Limits on short-range order in an alloy on the stretched diamond lattice

The infinite stretched diamond lattice has sites (0,0,0), (1,1,1), repeated with periods (2,2,0), (2,−2,0) and (2,0,2), with metric R² = x² + y² + 3z². A fraction θ of the sites hold solute atoms (n = 1), and the rest host atoms (n = 0). Each symmetry class of pairs has a mean P = ⟨nᵢnⱼ⟩ and a Warren–Cowley parameter α = (P − θ²)/(θ − θ²).

class | R² | example | pairs per site
1 | 5 | (0,0,0) to (1,1,1) | 2
2 | 8 | (0,0,0) to (2,2,0) | 2
3 | 13 | (0,0,0) to (−3,1,1) | 4

Bound α₃ from both sides, over all arrangements with (θ, α₁, α₂) = (2/5, −0.15, −0.6), (1/4, −0.15, −0.2) or (1/5, −0.2, 0.2).

An inequality that holds in every state of a small cluster can be averaged over all the cluster's symmetry images. That makes it a linear constraint on the moments (θ, P₁, P₂, P₃) in any configuration, periodic or not. Below, a, b, c, … are the values on a cluster's sites, in order, and brackets give the classes of their pairs. Coexisting domains of periodic structures attain any weighted mean of their moments.

For (2/5, −0.15, −0.6), P = (4 + 6α)/25.
Trivially P₁ ≥ 0, so α₁ ≥ −2/3. Let I be solute atoms only where y ≡ 0 mod 3 (6-site cell, space group Fddd), with moments (1/3, 0, 0, 1/6). Let II be solute atoms only where x ≡ 0 mod 2 (2-site cell, space group I-4m2), with moments (1/2, 0, 1/2, 0). The mixture (3/5) I + (2/5) II attains it.
On the pair a (0,0,0), b (1,1,1) [in class 1], L₁ = ⟨a(1−b)⟩ = θ − P₁ ≥ 0.
P₁ = θ − L₁ ≤ 2/5, so α₁ ≤ 1. Let III be the pure host, with moments (0, 0, 0, 0). Let IV be the pure solute, with moments (1, 1, 1, 1). The mixture (3/5) III + (2/5) IV attains it.

Now fix α₁ = −0.15, so that P₁ = 31/250.
Trivially P₂ ≥ 0, so α₂ ≥ −2/3. Let V be solute atoms only where 5x + 3y ≡ 0, 2, 7, 9 mod 15 (30-site cell, space group Fddd), with moments (4/15, 2/15, 0, 0). Let VI be solute atoms only where y ≡ 0, 1 mod 4 (4-site cell, space group P2/c), with moments (1/2, 1/4, 0, 1/4). The mixture (18/175) V + (57/125) I + (386/875) VI attains it.
On (0,0,0), (2,2,0) [in class 2], L₂ = ⟨a(1−b)⟩ = θ − P₂ ≥ 0.
P₂ = θ − L₂ ≤ 2/5, so α₂ ≤ 1. The mixture (81/250) III + (69/125) II + (31/250) IV attains it.

Now fix α₂ = −0.6, so that P₁ = 31/250 and P₂ = 2/125.
On the tetrahedron a (0,0,0), b (2,2,0), c (3,−1,1), d (1,1,1) [ad, bd in class 1; ab, cd in 2; ac, bc in 3], the integer N = a+b+c+d has ⟨N⟩ = 4θ and ⟨N²⟩ = 4θ + 4P₁ + 4P₂ + 4P₃, so (N−1)(N−2) ≥ 0 gives L₃ = 1 − 4θ + 2P₁ + 2P₂ + 2P₃ ≥ 0.
P₃ = (4θ + L₃ − 1 − 2P₁ − 2P₂)/2 ≥ 4/25, so α₃ ≥ 0. Let VII be solute atoms only where y ≡ 1 mod 4 (4-site cell, space group C222), with moments (1/4, 0, 0, 0). The mixture (32/125) VII + (27/125) I + (4/125) II + (62/125) VI attains it.
On (0,0,0), (2,2,0), (3,−1,1) [ab in 2; ac, bc in 3], (a+b−c)(a+b−c−1) ≥ 0 gives L₄ = θ + P₂ − 2P₃ ≥ 0.
P₃ = (θ + P₂ − L₄)/2 ≤ 26/125, so α₃ ≤ 1/5. The mixture (6/125) III + (63/125) I + (54/125) VI + (2/125) IV attains it. These bounds on α₃ span 12% of a lone pair's range, −2/3 to 1.

For (1/4, −0.15, −0.2), P = (1 + 3α)/16, so P₁ = 11/320 and P₂ = 1/40.
Trivially P₃ ≥ 0, so α₃ ≥ −1/3. The mixture (43/640) III + (5/8) VII + (33/128) V + (1/20) II attains it.
P₃ = (θ + P₂ − L₄)/2 ≤ 11/80, so α₃ ≤ 2/5. The mixture (51/160) III + (99/160) I + (3/80) VI + (1/40) IV attains it. These bounds on α₃ span 55% of a lone pair's range, −1/3 to 1.

For (1/5, −0.2, 0.2), P = (1 + 4α)/25, so P₁ = 1/125 and P₂ = 9/125.
Trivially P₃ ≥ 0, so α₃ ≥ −1/4. The mixture (87/250) III + (56/125) VII + (3/50) V + (18/125) II attains it.
On the sites of L₃, N = a+b−c+d has ⟨N⟩ = 2θ and ⟨N²⟩ = 4θ + 4P₁ − 4P₃, so N(N−1) ≥ 0 gives L₅ = θ + 2P₁ − 2P₃ ≥ 0.
P₃ = (θ + 2P₁ − L₅)/2 ≤ 27/250, so α₃ ≤ 17/40. Let VIII be solute atoms only at (2,0,−2), (0,2,−2), (0,0,0), (2,2,0), (−1,3,1), (1,5,1), (1,−1,3), (−1,1,3), with periods (4,4,0), (4,−4,0), (0,2,6) (24-site cell, space group C2/c), with moments (1/3, 0, 1/6, 1/6). Let IX be solute atoms only where x + y − z ≡ 0, 5 mod 8 (4-site cell, space group C2/m), with moments (1/2, 1/8, 1/4, 3/8). The mixture (54/125) III + (21/125) I + (42/125) VIII + (8/125) IX attains it. These bounds on α₃ span 54% of a lone pair's range, −1/4 to 1.

The searches whose results were kept took 0.6 s.